A one-dimensional cluster ABCD with contact forces

The real line holds one particle A of mass 4, one particle B of mass 1, one particle C of mass 2 and one particle D of mass 2. H = Σpᵢ²/2mᵢ + Σgᵢⱼδ(xᵢ − xⱼ) over six pairs (ħ = 1), where g(AB) = 0, g(AC) = −3, g(AD) = −1, g(BC) = 0, g(BD) = −2 and g(CD) = −4. Is ABCD stable, and where is the bottom E of its spectrum?

Decimal bounds, including those on the margin of stability, are rounded outwards (lower ones down, upper ones up). Percentages come from the printed bounds.

A pair of reduced mass μ has the cusp exp(−κ|x|), with κ = −μg: κ(AB) = 0 × 4/5 = 0, κ(AC) = 3 × 4/3 = 4, κ(AD) = 1 × 4/3 = 4/3, κ(BC) = 0 × 2/3 = 0, κ(BD) = 2 × 2/3 = 4/3 and κ(CD) = 4 × 1 = 4. So AC is bound at −½ × 4 × 3 = −6, AD is bound at −½ × 4/3 × 1 = −2/3, BD is bound at −½ × 4/3 × 2 = −4/3 and CD is bound at −½ × 4 × 4 = −8.

Hall–Post: the internal kinetic energy is the sum of the pairs' relative ones with weights (mᵢ + mⱼ)/9, and each weight divides that pair's energy. That gives E ≥ −6/(2/3) − (2/3)/(2/3) − (4/3)/(1/3) − 8/(4/9) = −32.

Barta: E is at least the least Hψ/ψ of any positive ψ. The product ψ of the six cusps cancels every δ, and decays in each gap at the rate a = Σκ of the pairs spanning it. With vᵢ = −∂ᵢ ln ψ/mᵢ, the twelve orderings up to reflection have
ordering | a | v | Hψ/ψ = −Σ½mv² | probability
ABCD | 16/3, 20/3, 20/3 | −4/3, −4/3, 0, 10/3 | −140/9 | 6/175
ABDC | 16/3, 20/3, 8 | −4/3, −4/3, −2/3, 4 | −188/9 | 1/35
ACBD | 16/3, 16/3, 20/3 | −4/3, 0, −4/3, 10/3 | −140/9 | 3/70
ACDB | 16/3, 16/3, 4/3 | −4/3, 0, 2, 4/3 | −76/9 | 3/14
ADBC | 16/3, 28/3, 8 | −4/3, −2, 4/3, 4 | −220/9 | 1/49
ADCB | 16/3, 28/3, 4/3 | −4/3, −2, 4, 4/3 | −220/9 | 6/49
BACD | 4/3, 20/3, 20/3 | −4/3, −4/3, 0, 10/3 | −140/9 | 24/175
BADC | 4/3, 20/3, 8 | −4/3, −4/3, −2/3, 4 | −188/9 | 4/35
BCAD | 4/3, 28/3, 20/3 | −4/3, −4, 2/3, 10/3 | −260/9 | 24/245
BDAC | 4/3, 16/3, 8 | −4/3, −2, −2/3, 4 | −196/9 | 1/7
CABD | 8, 16/3, 20/3 | −4, 2/3, −4/3, 10/3 | −260/9 | 1/35
CBAD | 8, 28/3, 20/3 | −4, −4/3, 2/3, 10/3 | −260/9 | 4/245
The least value, in BCAD, CABD and CBAD, proves E ≥ −260/9 ≥ −28.8889. The probabilities go as 1/Πa, and averaging gives E ≤ −132/7 ≤ −18.8571.

The v need not be a gradient. Squaring ∂ᵢ + mᵢvᵢ proves E ≥ −max Σ½mv² whenever the separation speeds of two neighbours, before and after their exchange, add up to at least −2g: 0 for AB, 6 for AC, 2 for AD, 0 for BC, 4 for BD and 8 for CD. The optimum rounds to this, with v reversed and negated in mirror images.
ordering | v | Σ½mv²
ABCD | −1.54, −1.44, 0.07, 3.73 | 19.6978
ABDC | −1.33, −1.46, −0.48, 3.86 | 19.7336
ACBD | −1.77, 0.48, −1.03, 3.57 | 19.77155
ACDB | −2.01, −0.12, 2.97, 2.37 | 19.72395
ADBC | −1.38, −1.53, 1.49, 3.54 | 19.79135
ADCB | −1.46, −1.37, 3.54, 1.49 | 19.78175
BACD | −1.51, −1.61, 0.34, 3.65 | 19.76235
BADC | −1.35, −1.22, −0.79, 3.9 | 19.72215
BCAD | −1.25, −3.36, 0.69, 2.6 | 19.78305
BDAC | −1.89, −1.97, −0.4, 3.71 | 19.75105
CABD | −3.23, 0.52, −1.25, 2.83 | 19.76385
CBAD | −3.3, −1.19, 0.58, 2.73 | 19.72375
In BCAD, for instance, BC has −2.11 + 2.11 = 0 with CBAD, CA has 4.05 + 1.95 = 6 with BACD and AD has 1.91 + 0.09 = 2 with BCDA. Hence E ≥ −19.79135.

For an upper bound, let the rate in a gap depend freely on the two groups that it separates: a = 6.3 for A–BCD, 1.6 for B–ACD, 7.7 for C–ABD, 6.6 for D–ABC, 7.1 for AB–CD, 6.3 for AC–BD and 8.9 for AD–BC.
ordering | probability, rounded to sum to 1 | v | Σ½mv² | contacts Σga
ABCD | 0.0365 | −1.575, −0.8, 0.25, 3.3 | 16.23 | −26.4
ABDC | 0.0312 | −1.575, −0.8, −0.3, 3.85 | 20.19 | −14.2 − 30.8 = −45
ACBD | 0.0411 | −1.575, 0, −0.3, 3.3 | 15.90 | −18.9 − 13.2 = −32.1
ACDB | 0.1694 | −1.575, 0, 2.35, 1.6 | 11.76 | −18.9 − 25.2 − 3.2 = −47.3
ADBC | 0.0249 | −1.575, −1.3, 1.2, 3.85 | 22.19 | −6.3 − 17.8 = −24.1
ADCB | 0.1199 | −1.575, −1.3, 3.65, 1.6 | 21.25 | −6.3 − 35.6 = −41.9
BACD | 0.1435 | −1.6, −1.375, 0.25, 3.3 | 16.01 | −21.3 − 26.4 = −47.7
BADC | 0.1230 | −1.6, −1.375, −0.3, 3.85 | 19.97 | −7.1 − 30.8 = −37.9
BCAD | 0.1145 | −1.6, −3.65, 0.575, 3.3 | 26.15 | −26.7 − 6.6 = −33.3
BDAC | 0.1386 | −1.6, −2.35, −0.35, 3.85 | 21.87 | −3.2 − 6.3 − 23.1 = −32.6
CABD | 0.0336 | −3.85, 0.35, −0.3, 3.3 | 26.00 | −23.1 − 13.2 = −36.3
CBAD | 0.0238 | −3.85, −1.2, 0.575, 3.3 | 27.09 | −6.6
The unrounded entries give E ≤ −19.2707, and sums of 3, 8 and 24 such functions give −19.3068, −19.3994 and −19.4458 (1.1 s).

Against E ≤ −19.4458, relative gaps are 65% for Hall–Post, 49% for Barta and 1.6% for the unrounded v, whose bound is −19.7531 (20 ms). Uncertified, the optimum's multipliers (and the trial state) give probability 0.127 (0.154) to ACDB, 0.138 (0.146) to BACD and 0.138 (0.138) to BDAC, the trial state's three likeliest orderings, while ⟨δ⟩ is 1.17 (1.25) for AB, 4.84 (4.73) for AC, 3.33 (3.50) for AD, 1.23 (1.27) for BC, 1.57 (1.50) for BD and 4.63 (4.56) for CD.

The same bound on the fragments gives thresholds of at least −18.1242 for B + ACD, at least −9.5510 for A + BCD, −8 for AB + CD, −22/3 for AC + BD, at least −6.0001 for D + ABC, at least −2.1129 for C + ABD and −2/3 for AD + BC. So ABCD is stable, by at least 1.3216, or about 6.8% of |E|.